Order of two Bloch levels at L in a hexagonal lattice with space group P3̄m1

A particle in the infinite continuum has H = −∇² + V, with

V = 0.3 C₁ + 0.4 C₂
C₁ = cos(x + z) + cos(y − z) + cos(x − y − z)
C₂ = cos(x − z) + cos(y + z) + cos(x − y + z)

The coordinates are the phases bᵢ·r of the cell's reciprocal basis, so ∇² = ∂x² + ∂x∂y + ∂y² + 0.25∂z², with energies in units of ħ²b₁²/2m. Reciprocal vectors G = (h, j, l) have integer entries, and |G|² = h² + hj + j² + 0.25l².

At Bloch vector k = (1/2, 0, 1/2), sector A is even under (x, y, z) → (−x, −x + y, −z), and odd under (x, x − y, z). Sector B is odd under (x, x − y, z) and (−x, −x + y, −z). Bound their lowest levels, E_A and E_B, and Δ = E_B − E_A.

Bounds are rounded outwards (lower ones down, upper ones up), and each term in a sum's upper bound is rounded up. Percentages, and bounds on Δ for this V, come from the printed numbers.

Term by term, V ≥ v = −(0.3×3 + 0.4×3) = −2.1.

Sector A has symmetrized waves of kinetic energy 0.8125, 1.3125, 1.8125, …, of which nine are needed.

function | kinetic energy t | mean square
f₁ = sin(x/2 − y) cos(z/2) | 0.8125 | 1/4
f₂ = sin(3x/2 − y + z/2) − sin(x/2 + y + z/2) | 1.8125 | 1
f₃ = sin(3x/2 − y − z/2) − sin(x/2 + y − z/2) | 1.8125 | 1
f₄ = sin(3x/2 − y + 3z/2) − sin(x/2 + y + 3z/2) | 2.3125 | 1
f₅ = sin(3x/2 − y − 3z/2) − sin(x/2 + y − 3z/2) | 2.3125 | 1
f₆ = sin(3x/2 − 2y + z/2) + sin(x/2 − 2y − z/2) | 3.3125 | 1
f₇ = sin(3x/2 − 2y − z/2) + sin(x/2 − 2y + z/2) | 3.3125 | 1
f₈ = sin(3x/2 − 2y + 3z/2) + sin(x/2 − 2y − 3z/2) | 3.8125 | 1
f₉ = sin(3x/2 − 2y − 3z/2) + sin(x/2 − 2y + 3z/2) | 3.8125 | 1

C₁f₁ = (1/4) f₂ + (1/4) f₄ + (1/4) f₇ + (1/4) f₉
C₂f₁ = (1/4) f₃ + (1/4) f₅ + (1/4) f₆ + (1/4) f₈
Vf₁ = 0.075 f₂ + 0.1 f₃ + 0.075 f₄ + 0.1 f₅ + 0.1 f₆ + 0.075 f₇ + 0.1 f₈ + 0.075 f₉

So f₁ has energy θ = 0.8125, and squared couplings (after normalization) w₂ = 0.075²×4 = 0.0225, w₃ = 0.1²×4 = 0.04, w₄ = 0.075²×4 = 0.0225, w₅ = 0.1²×4 = 0.04, w₆ = 0.1²×4 = 0.04, w₇ = 0.075²×4 = 0.0225, w₈ = 0.1²×4 = 0.04 and w₉ = 0.075²×4 = 0.0225. Orthogonal to f₁, H ≥ t + v ≥ 1.3125 − 2.1 = −0.7875. By the Schur complement, any E below −0.7875 with Σ w/(t + v − E) ≤ θ − E is a lower bound. At E = −0.79 the sum is 0.0625/0.5025 + 0.0625/1.0025 + 0.0625/2.0025 + 0.0625/2.5025 ≤ 0.125 + 0.063 + 0.032 + 0.025 = 0.245, and θ − E = 1.6025, so E_A ≥ −0.79. Temple's inequality gives nothing from f₁, since −0.7875, the bound on the sector's second level, doesn't exceed θ. V averages 0 in f₃, so f₁ + u f₃ has energy (0.8125 + 0.8 u + 7.25 u²)/(1 + 4 u²), and u = −0.096 gives E_A ≤ 0.78.

Sector B starts at t = 0.8125, 1.3125, 1.8125, …, of which nine are needed.

function | t | mean square
g₁ = sin(x/2 − y) sin(z/2) | 0.8125 | 1/4
g₂ = cos(3x/2 − y + z/2) − cos(x/2 + y + z/2) | 1.8125 | 1
g₃ = cos(3x/2 − y − z/2) − cos(x/2 + y − z/2) | 1.8125 | 1
g₄ = cos(3x/2 − y + 3z/2) − cos(x/2 + y + 3z/2) | 2.3125 | 1
g₅ = cos(3x/2 − y − 3z/2) − cos(x/2 + y − 3z/2) | 2.3125 | 1
g₆ = cos(3x/2 − 2y + z/2) − cos(x/2 − 2y − z/2) | 3.3125 | 1
g₇ = cos(3x/2 − 2y − z/2) − cos(x/2 − 2y + z/2) | 3.3125 | 1
g₈ = cos(3x/2 − 2y + 3z/2) − cos(x/2 − 2y − 3z/2) | 3.8125 | 1
g₉ = cos(3x/2 − 2y − 3z/2) − cos(x/2 − 2y + 3z/2) | 3.8125 | 1

C₁g₁ = (1/4) g₂ − (1/4) g₄ − (1/4) g₇ + (1/4) g₉
C₂g₁ = −(1/4) g₃ + (1/4) g₅ + (1/4) g₆ − (1/4) g₈
Vg₁ = 0.075 g₂ − 0.1 g₃ − 0.075 g₄ + 0.1 g₅ + 0.1 g₆ − 0.075 g₇ − 0.1 g₈ + 0.075 g₉

Here θ = 0.8125, and w₂ = 0.075²×4 = 0.0225, w₃ = 0.1²×4 = 0.04, w₄ = 0.075²×4 = 0.0225, w₅ = 0.1²×4 = 0.04, w₆ = 0.1²×4 = 0.04, w₇ = 0.075²×4 = 0.0225, w₈ = 0.1²×4 = 0.04 and w₉ = 0.075²×4 = 0.0225. E must stay below 1.3125 − 2.1 = −0.7875. At E = −0.79 the sum is 0.0625/0.5025 + 0.0625/1.0025 + 0.0625/2.0025 + 0.0625/2.5025 ≤ 0.125 + 0.063 + 0.032 + 0.025 = 0.245, and θ − E = 1.6025, so E_B ≥ −0.79. Temple fails, as −0.7875 ≤ θ. V averages 0 in g₃, so g₁ + u g₃ has energy (0.8125 − 0.8 u + 7.25 u²)/(1 + 4 u²), and u = 0.096 gives E_B ≤ 0.78.

So far −1.57 ≤ Δ ≤ 1.57, which leaves the order open. Now let P project on a sector's n functions of least kinetic energy, listed above or not. Ritz's upper bound ignores the rest. Schur's lower bound keeps the couplings to them, but lowers V to −2.1 among them. Aronszajn's lowers W = V + 2.1 ≥ 0 to WP(PWP)⁻¹PW, and also bounds the second level, which Temple's inequality needs.

sector | n | Ritz (upper) | Schur | Aronszajn | Temple | (upper − best lower)/splitting | time
A | 1 | 0.82 | −0.79 | −0.79 | no bound | 2865% | 4 ms
A | 4 | 0.75 | 0.10 | 0.13 | no bound | 1103% | 4 ms
A | 11 | 0.696 | 0.651 | 0.654 | 0.568 | 75% | 4 ms
A | 27 | 0.68021 | 0.67918 | 0.67921 | 0.67145 | 1.8% | 6 ms
A | 62 | 0.679549 | 0.679536 | 0.679537 | 0.679351 | 0.021% | 11 ms
A | 142 | 0.67953930 | 0.67953928 | 0.67953928 | 0.67953883 | 3.6×10⁻⁵% | 33 ms
B | 1 | 0.82 | −0.79 | −0.79 | no bound | 2865% | 3 ms
B | 4 | 0.75 | 0.09 | 0.13 | no bound | 1103% | 3 ms
B | 11 | 0.665 | 0.562 | 0.575 | 0.393 | 160% | 4 ms
B | 27 | 0.6258 | 0.6224 | 0.6226 | 0.5979 | 5.7% | 6 ms
B | 62 | 0.623375 | 0.623326 | 0.623328 | 0.622588 | 0.084% | 11 ms
B | 142 | 0.62333453 | 0.62333443 | 0.62333443 | 0.62333184 | 0.00018% | 33 ms

Hence −0.05620487 ≤ Δ ≤ −0.05620475, and B is lower. Among all the levels at this k (uncertified), E_A is band 9 and E_B is band 7.

First-order perturbation theory gives Δ = 0, missing the splitting. Second order gives 0.8125 − 0.0625/1 − 0.0625/1.5 − 0.0625/2.5 − 0.0625/3 ≈ 0.6625 for A, which is provably too low, by about 30% of |Δ|. For B it gives 0.8125 − 0.0625/1 − 0.0625/1.5 − 0.0625/2.5 − 0.0625/3 ≈ 0.6625, which is provably too high, by about 70% of |Δ|.

With λV in place of V, second order predicts Δ ≈ 0 at every λ.

λ | certified Δ
−1 | [0.0562, 0.0563]
0.25 | [−0.000806, −0.000805]
0.5 | [−0.00665, −0.00664]
1 | [−0.0563, −0.0562]
2 | [−0.380, −0.379]
4 | [−1.53, −1.52]